Temple's inequality for the quantum Blume–Capel model on a triangle

The bonds ⟨ij⟩ are 1–2, 1–3, 2–3. For spins 1, H = Σ J SᵢᶻSⱼᶻ + Σ D (Sᵢᶻ)² − Σ h Sᵢˣ. Enclose the lowest eigenvalue E₀ for
  (a) J = −1; D = 4; h = 4
  (b) J = −1; D = −1; h = 4
  (c) J = −1; D = 2; h = 4

Bounds on energies and overlaps are rounded outwards (lower ones down, upper ones up). Percentages come from the rounded numbers as printed.

(a) To avoid roots, write each coefficient as ψ times √2 for every site with Sᶻ = 0. No off-diagonal element is positive, so by Perron–Frobenius some ground state is nonnegative and has every symmetry. Up to the site permutations (1 2 3) and (1 2), and flipping all spins, the amplitudes (with their weights) are ψ₁ on ↑↑↑ (2), ψ₂ on ↑↑0 (12), ψ₃ on ↑↑↓ (6), ψ₄ on ↑00 (24), ψ₅ on ↑0↓ (12), ψ₆ on 000 (8). The weight w counts the configurations that share an amplitude, times 2 for each site with Sᶻ = 0. H is symmetric for the squared norm Σ wψ², and ⟨H⟩ = Σ wψ(Hψ)/Σ wψ². On the amplitudes, H acts as
  (Hψ)₁ = 9ψ₁ − 12ψ₂
  (Hψ)₂ = −2ψ₁ + 7ψ₂ − 2ψ₃ − 8ψ₄
  (Hψ)₃ = −4ψ₂ + 13ψ₃ − 8ψ₅
  (Hψ)₄ = −4ψ₂ + 4ψ₄ − 4ψ₅ − 4ψ₆
  (Hψ)₅ = −4ψ₃ − 8ψ₄ + 9ψ₅
  (Hψ)₆ = −12ψ₄

Delete row and column 4. What is left maps (2, 1, 1, 1, 1) to (6, 1, 1, 5, 0), so none of its levels is below the smallest entry-by-entry ratio of the second vector to the first (Barta). By interlacing, the second level of these equations is at least β = 0. Then ⟨(H − E₀)(H − β)⟩ ≥ 0 gives E₀ ≥ ⟨H⟩ − σ²/(β − ⟨H⟩), for a state of variance σ² with ⟨H⟩ < β (Temple), while E₀ ≤ ⟨H⟩.

ψ = (1, 1, 1, 2, 1, 3) has Hψ = (−3, −13, 1, −12, −11, −24), and
  ⟨ψ|ψ⟩ = 2 + 12 + 6 + 96 + 12 + 72 = 200
  ⟨ψ|Hψ⟩ = −6 − 156 + 6 − 576 − 132 − 576 = −1440
  ⟨Hψ|Hψ⟩ = 18 + 2028 + 6 + 3456 + 1452 + 4608 = 11568
So ⟨H⟩ = −1440/200 = −36/5 = −7.2 and σ² = 11568/200 − (1440/200)² = 6. In terms of the three sums, Temple's bound is (β⟨ψ|Hψ⟩ − ⟨Hψ|Hψ⟩)/(β⟨ψ|ψ⟩ − ⟨ψ|Hψ⟩), so E₀ ≥ [−11568]/[1440] = −241/30 ≥ −8.0334.

ψ = (5, 7, 4, 10, 6, 16) has Hψ = (−39, −49, −24, −76, −42, −120), and
  ⟨ψ|ψ⟩ = 50 + 588 + 96 + 2400 + 432 + 2048 = 5614
  ⟨ψ|Hψ⟩ = −390 − 4116 − 576 − 18240 − 3024 − 15360 = −41706
  ⟨Hψ|Hψ⟩ = 3042 + 28812 + 3456 + 138624 + 21168 + 115200 = 310302
So ⟨H⟩ = −41706/5614 = −2979/401 ≤ −7.4289 and σ² = 310302/5614 − (41706/5614)² ≈ 0.0839. Then E₀ ≥ [−310302]/[41706] ≥ −7.4403. This state's squared overlap with the ground state is at least (β − ⟨H⟩)/(β − E₀) (Eckart), and so by the lower bound at least 0.998.

Hence −7.4403 ≤ E₀ ≤ −7.4289, a gap of 0.15% of the trial energy's depth below the best unsymmetrized configuration (at 0). Numerically (uncertified) E₀ ≈ −7.4351, so the upper bound has 54% of the slack.

(b) Now
  (Hψ)₁ = −6ψ₁ − 12ψ₂
  (Hψ)₂ = −2ψ₁ − 3ψ₂ − 2ψ₃ − 8ψ₄
  (Hψ)₃ = −4ψ₂ − 2ψ₃ − 8ψ₅
  (Hψ)₄ = −4ψ₂ − ψ₄ − 4ψ₅ − 4ψ₆
  (Hψ)₅ = −4ψ₃ − 8ψ₄ − ψ₅
  (Hψ)₆ = −12ψ₄

Delete row and column 4. What is left maps (5, 2, 2, 1, 1) to (−54, −20, −20, −9, 0), so β = −54/5.

ψ = (4, 3, 2, 2, 2, 2) has Hψ = (−60, −37, −32, −30, −26, −24), and
  ⟨ψ|ψ⟩ = 32 + 108 + 24 + 96 + 48 + 32 = 340
  ⟨ψ|Hψ⟩ = −480 − 1332 − 384 − 1440 − 624 − 384 = −4644
  ⟨Hψ|Hψ⟩ = 7200 + 16428 + 6144 + 21600 + 8112 + 4608 = 64092
So ⟨H⟩ = −4644/340 = −1161/85 ≤ −13.6588 and σ² = 64092/340 − (4644/340)² ≈ 1.9424. Then E₀ ≥ [−(54/5)·(−4644) − 64092]/[−(54/5)·340 + 4644] = −5807/405 ≥ −14.3383.

ψ = (12, 8, 7, 6, 6, 5) has Hψ = (−168, −110, −94, −82, −82, −72), and
  ⟨ψ|ψ⟩ = 288 + 768 + 294 + 864 + 432 + 200 = 2846
  ⟨ψ|Hψ⟩ = −4032 − 10560 − 3948 − 11808 − 5904 − 2880 = −39132
  ⟨Hψ|Hψ⟩ = 56448 + 145200 + 53016 + 161376 + 80688 + 41472 = 538200
So ⟨H⟩ = −39132/2846 ≤ −13.7498 and σ² = 538200/2846 − (39132/2846)² ≈ 0.0499. Then E₀ ≥ [−(54/5)·(−39132) − 538200]/[−(54/5)·2846 + 39132] = −8026/583 ≥ −13.7668. This state's squared overlap with the ground state is at least 0.994.

Hence −13.7668 ≤ E₀ ≤ −13.7498, a gap of 0.22% of the trial energy's depth below the best unsymmetrized configuration (at −6). Numerically E₀ ≈ −13.7544, so the lower bound has 73% of the slack.

(c) Now
  (Hψ)₁ = 3ψ₁ − 12ψ₂
  (Hψ)₂ = −2ψ₁ + 3ψ₂ − 2ψ₃ − 8ψ₄
  (Hψ)₃ = −4ψ₂ + 7ψ₃ − 8ψ₅
  (Hψ)₄ = −4ψ₂ + 2ψ₄ − 4ψ₅ − 4ψ₆
  (Hψ)₅ = −4ψ₃ − 8ψ₄ + 5ψ₅
  (Hψ)₆ = −12ψ₄

Delete row and column 4. What is left maps (4, 2, 2, 1, 1) to (−12, −6, −2, −3, 0), so β = −3.

ψ = (3, 3, 2, 3, 2, 4) has Hψ = (−27, −25, −14, −30, −22, −36), and
  ⟨ψ|ψ⟩ = 18 + 108 + 24 + 216 + 48 + 128 = 542
  ⟨ψ|Hψ⟩ = −162 − 900 − 168 − 2160 − 528 − 1152 = −5070
  ⟨Hψ|Hψ⟩ = 1458 + 7500 + 1176 + 21600 + 5808 + 10368 = 47910
So ⟨H⟩ = −5070/542 = −2535/271 ≤ −9.3542 and σ² = 47910/542 − (5070/542)² ≈ 0.8930. Then E₀ ≥ [−3·(−5070) − 47910]/[−3·542 + 5070] = −2725/287 ≥ −9.4948.

ψ = (6, 6, 4, 7, 5, 9) has Hψ = (−54, −58, −36, −66, −47, −84), and
  ⟨ψ|ψ⟩ = 72 + 432 + 96 + 1176 + 300 + 648 = 2724
  ⟨ψ|Hψ⟩ = −648 − 4176 − 864 − 11088 − 2820 − 6048 = −25644
  ⟨Hψ|Hψ⟩ = 5832 + 40368 + 7776 + 104544 + 26508 + 56448 = 241476
So ⟨H⟩ = −25644/2724 = −2137/227 ≤ −9.4140 and σ² = 241476/2724 − (25644/2724)² ≈ 0.0224. Then E₀ ≥ [−3·(−25644) − 241476]/[−3·2724 + 25644] = −857/91 ≥ −9.4176. This state's squared overlap with the ground state is at least 0.999.

Hence −9.4176 ≤ E₀ ≤ −9.4140, a gap of 0.038% of the trial energy's depth below the best unsymmetrized configuration (at 0). Numerically E₀ ≈ −9.41542, so the lower bound has 61% of the slack.